The Neumann gap of a polyomino of 22 squares

· A · · · · · ·
· B · · · · · ·
C D E F · · · ·
G · H I J K L M
N O P Q · · · ·
R · S T · · · ·
U · V · · · · ·

With ∂ψ/∂n = 0 on the boundary of these 22 unit squares, the continuum −∇² has λ₁ = 0. Bound λ₂. Does the Payne–Weinberger bound for convex regions survive?

Bounds are rounded outwards (lower ones down, upper ones up). Widths and ratios come from the printed bounds.

Let m be the mean of ψ on a square. Over adjacent pairs, Σ(m − m′)² ≤ ∫|∇ψ|², and the variance within the squares is at most ∫|∇ψ|²/π². Adding the variances between and within them gives 1/λ₂ ≤ 1/a + 1/π², where a is the gap of the squares' graph Laplacian.

Dropping FI, GN, PQ and ST leaves a tree. Join every pair of squares by its path. By Cauchy–Schwarz, 22/a is at most the largest total length of the paths through one link.

link | smaller side | sizes | each side's summed distances to it | total length
HI | IJKLMQT | 7, 15 | 13, 39 | 7×15 + 15×13 + 7×39 = 573
HP | NOPRSUV | 7, 15 | 13, 39 | 7×15 + 15×13 + 7×39 = 573
EH | ABCDEFG | 7, 15 | 12, 40 | 7×15 + 15×12 + 7×40 = 565
DE | ABCDG | 5, 17 | 6, 56 | 5×17 + 17×6 + 5×56 = 467
IJ | JKLM | 4, 18 | 6, 57 | 4×18 + 18×6 + 4×57 = 408
OP | NORU | 4, 18 | 6, 57 | 4×18 + 18×6 + 4×57 = 408
JK | KLM | 3, 19 | 3, 75 | 3×19 + 19×3 + 3×75 = 339
NO | NRU | 3, 19 | 3, 75 | 3×19 + 19×3 + 3×75 = 339
KL | LM | 2, 20 | 1, 94 | 2×20 + 20×1 + 2×94 = 248
NR | RU | 2, 20 | 1, 94 | 2×20 + 20×1 + 2×94 = 248
BD | AB | 2, 20 | 1, 76 | 2×20 + 20×1 + 2×76 = 212
CD | CG | 2, 20 | 1, 76 | 2×20 + 20×1 + 2×76 = 212
IQ | QT | 2, 20 | 1, 64 | 2×20 + 20×1 + 2×64 = 188
PS | SV | 2, 20 | 1, 64 | 2×20 + 20×1 + 2×64 = 188
LM | M | 1, 21 | 0, 114 | 21 + 114 = 135
RU | U | 1, 21 | 0, 114 | 21 + 114 = 135
AB | A | 1, 21 | 0, 96 | 21 + 96 = 117
CG | G | 1, 21 | 0, 96 | 21 + 96 = 117
QT | T | 1, 21 | 0, 84 | 21 + 84 = 105
SV | V | 1, 21 | 0, 84 | 21 + 84 = 105
EF | F | 1, 21 | 0, 66 | 21 + 66 = 87

So a ≥ 22/573 and λ₂ ≥ 0.0382. The full Laplacian has the diagonal (1, 2, 2, 3, 3, 2, 2, 3, 4, 2, 2, 2, 1, 3, 2, 4, 3, 2, 3, 2, 1, 1). With 0.103 taken off it, the pivots are 0.897, 0.782, 1.90, 1.09, 1.98, 1.39, 0.955, 2.09, 2.18, 1.44, 1.20, 1.06, −0.042, 1.92, 1.38, 3.05, 3.50, 1.13, 2.55, 1.19, 0.0083, 0.211. Only M's is negative, so a > 0.103 and λ₂ ≥ 0.101. From above, try a bilinear ψ with these corner values:

  ·  −6  −6   ·   ·   ·   ·   ·   ·
  ·  −6  −6   ·   ·   ·   ·   ·   ·
 −6  −5  −4   0   1   ·   ·   ·   ·
 −6  −6  −3   0   3  11  18  22  24
 −7  −6  −3  −1   3  11  18  22  24
 −8  −7  −3  −1  −1   ·   ·   ·   ·
 −9  −9  −2  −2  −1   ·   ·   ·   ·
−10 −10  −2  −2   ·   ·   ·   ·   ·

Summed from A to V, ∫|∇ψ|² = (0 + 16 + 4 + 28 + 76 + 34 + 4 + 40 + 76 + 384 + 294 + 96 + 24 + 12 + 76 + 24 + 64 + 16 + 10 + 4 + 6 + 0)/6 = 644/3, ∫ψ² = (1296 + 1000 + 1192 + 742 + 148 + 52 + 1408 + 130 + 94 + 1956 + 7716 + 14448 + 19056 + 1770 + 850 + 156 + 28 + 2458 + 148 + 58 + 3252 + 144)/36 = 29051/18 and ∫ψ = −5/4. Without its mean, ψ gives λ₂ ≤ 0.134. On triangles of diameter h, Crouzeix–Raviart elements with Liu's correction, and conforming linear ones, give these lower and upper bounds:

h | edges | lower | upper | width/upper | time
1 | 151 | 0.111 | 0.132 | 16% | 10 ms
1/2 | 566 | 0.1169 | 0.1250 | 6.5% | 20 ms
1/4 | 2188 | 0.1192 | 0.1225 | 2.7% | 50 ms
1/8 | 8600 | 0.1201 | 0.1215 | 1.2% | 0.4 s (also bounding λ₃ to λ₆)

The farthest corners are 8 apart across and 4 in height. For a convex region, Payne and Weinberger would give λ₂ ≥ π²/80 = 0.123. Here that is false: it is 1.01 times the upper bound 0.1215.